Quantum Max Cut on a triangular cupola, with weights

On 9 qubits, hᵢⱼ = (1 − SWAPᵢⱼ)/2 projects on a singlet. Bound the top eigenvalue λ of Σ w hᵢⱼ over the 15 edges:
w = 3 on 3–8, 7–8, 7–9
w = 2 on 1–7, 3–4, 4–5, 4–8, 5–6, 5–9, 6–9, 8–9
w = 1 on 1–2, 1–6, 2–3, 2–7

Bounds are rounded outwards (lower ones down, upper ones up). Percentages come from the printed bounds, and the share of λ that the matching achieves is rounded down.

Any state's score bounds λ from below. A maximum cut, {1,2,5,8,9} | {3,4,6,7}, misses 1–2, 3–4, 5–9, 8–9, and scores 22/2 as a product state. Singlets on the matching 1–2, 3–8, 5–6, 7–9 leave 1/4 on the other edges, and score 9 + 20/4 = 14.

From above, a star of d edges has Σh ≤ (d+1)/2, so the positive parts of 2⟨h⟩ − 1 form a fractional matching. Its dual, yᵢ + yⱼ ≥ w with y = 3/2 on {3,5,7,8,9} and 1/2 on {1,2,4,6}, gives λ ≤ (29 + 9.5)/2 = 19.25.

Squares of Hermitian operators are nonnegative, and expand by h² = h and {hᵢⱼ, hᵢₖ} = (hᵢⱼ + hᵢₖ − hⱼₖ)/2.
  (3 − 2(h₂₃ + h₃₈))² = 9 − 6(h₂₃ + h₃₈) − 2h₂₈, weight 15
  (9 − 7h₄₅ − 2h₅₆ − 3h₅₉)² = 81 − 59.5h₄₅ − 22h₅₆ − 31.5h₅₉ − 7h₄₆ − 10.5h₄₉ − 3h₆₉, weight 3
  (5 − 3(h₁₆ + h₆₉) − h₅₆)² = 25 − 15(h₁₆ + h₆₉) − 6h₅₆ − 1.5(h₁₅ + h₅₉) − 4.5h₁₉, weight 6
  (5 − 2h₁₇ − 3(h₇₈ + h₇₉))² = 25 − 10h₁₇ − 13.5(h₇₈ + h₇₉) − 3(h₁₈ + h₁₉) − 4.5h₈₉, weight 9
  (3 − 2(h₁₂ + h₁₇ + h₂₇))² = 9 − 6(h₁₂ + h₁₇ + h₂₇), weight 15
  (3 − 2(h₃₄ + h₃₈ + h₄₈))² = 9 − 6(h₃₄ + h₃₈ + h₄₈), weight 30
  (3 − 2(h₅₆ + h₅₉ + h₆₉))² = 9 − 6(h₅₆ + h₅₉ + h₆₉), weight 13
  (3 − 2(h₇₈ + h₇₉ + h₈₉))² = 9 − 6(h₇₈ + h₇₉ + h₈₉), weight 24
The weighted sum is ≥ 0, with constant 15×9 + 3×81 + 6×25 + 9×25 + 15×9 + 30×9 + 13×9 + 24×9 = 1491. Dropping non-edges, each coefficient of −h should reach 90w:
  1–2: 15×6 = 90
  1–6: 6×15 = 90
  1–7: 9×10 + 15×6 = 180
  2–3: 15×6 = 90
  2–7: 15×6 = 90
  3–4: 30×6 = 180
  3–8: 15×6 + 30×6 = 270
  4–5: 3×59.5 = 178.5, short by 1.5
  4–8: 30×6 = 180
  5–6: 3×22 + 6×6 + 13×6 = 180
  5–9: 3×31.5 + 6×1.5 + 13×6 = 181.5
  6–9: 3×3 + 6×15 + 13×6 = 177, short by 3
  7–8: 9×13.5 + 24×6 = 265.5, short by 4.5
  7–9: 9×13.5 + 24×6 = 265.5, short by 4.5
  8–9: 9×4.5 + 24×6 = 184.5
Since h ≤ 1, λ ≤ (1491 + 13.5)/90 < 16.7167.

Diagonalization certifies 15.44339 ≤ λ ≤ 15.44340. Measured from the lower end, the stars are 25% off and these squares 8.2%. At level k of a hierarchy, a semidefinite program finds the best sum of squares of degree-k polynomials in Paulis or swaps:
  Pauli level 1 (36 moments): λ ≤ 20.0582, 30% off
  swap level 1 (414 moments): λ ≤ 15.8881, 2.9% off
  Pauli level 2 (414 moments, 0.2 s): λ ≤ 15.5901, 0.95% off
  swap level 1 plus products of two edges (1478 moments, 2 s): λ ≤ 15.44340, <0.001% off

Uncertified ⟨h⟩ at swap level 1 (in brackets, the top eigenstate): 0.48 (0.29) on 1–2, 0.71 (0.74) on 1–6, 0.60 (0.66) on 1–7, 0.60 (0.46) on 2–3, 0.32 (0.33) on 2–7, 0.34 (0.31) on 3–4, 0.78 (0.91) on 3–8, 0.90 (0.96) on 4–5, 0.36 (0.23) on 4–8, 0.39 (0.35) on 5–6, 0.38 (0.30) on 5–9, 0.67 (0.70) on 6–9, 0.54 (0.43) on 7–8, 0.68 (0.73) on 7–9, 0.25 (0.20) on 8–9. The relaxation puts 12.213 on the 36 pairs within {1…9}, where a total spin ≥ 1/2 allows (9 − 1)(9 + 3)/8 = 12. That constraint alone gives 15.8133, closing 17% of the gap.

Total spin 9/2 scores 0. For each lower total spin S, the top eigenvalue, and its bound from swap level 1 with ⟨hS²⟩ = S(S+1)⟨h⟩ imposed:
  S = 7/2, irrep [8,1], dimension 9 − 1 = 8: 6.817; bound 6.818
  S = 5/2, irrep [7,2], dimension 36 − 9 = 27: 11.163; bound 11.506
  S = 3/2, irrep [6,3], dimension 84 − 36 = 48: 14.129; bound 14.495
  S = 1/2, irrep [5,4], dimension 126 − 84 = 42: 15.443; bound 15.805
Only S = 1/2 has a bound reaching λ.

By the printed squares alone, the matching achieves 14/16.7167 ≥ 83.7% of λ.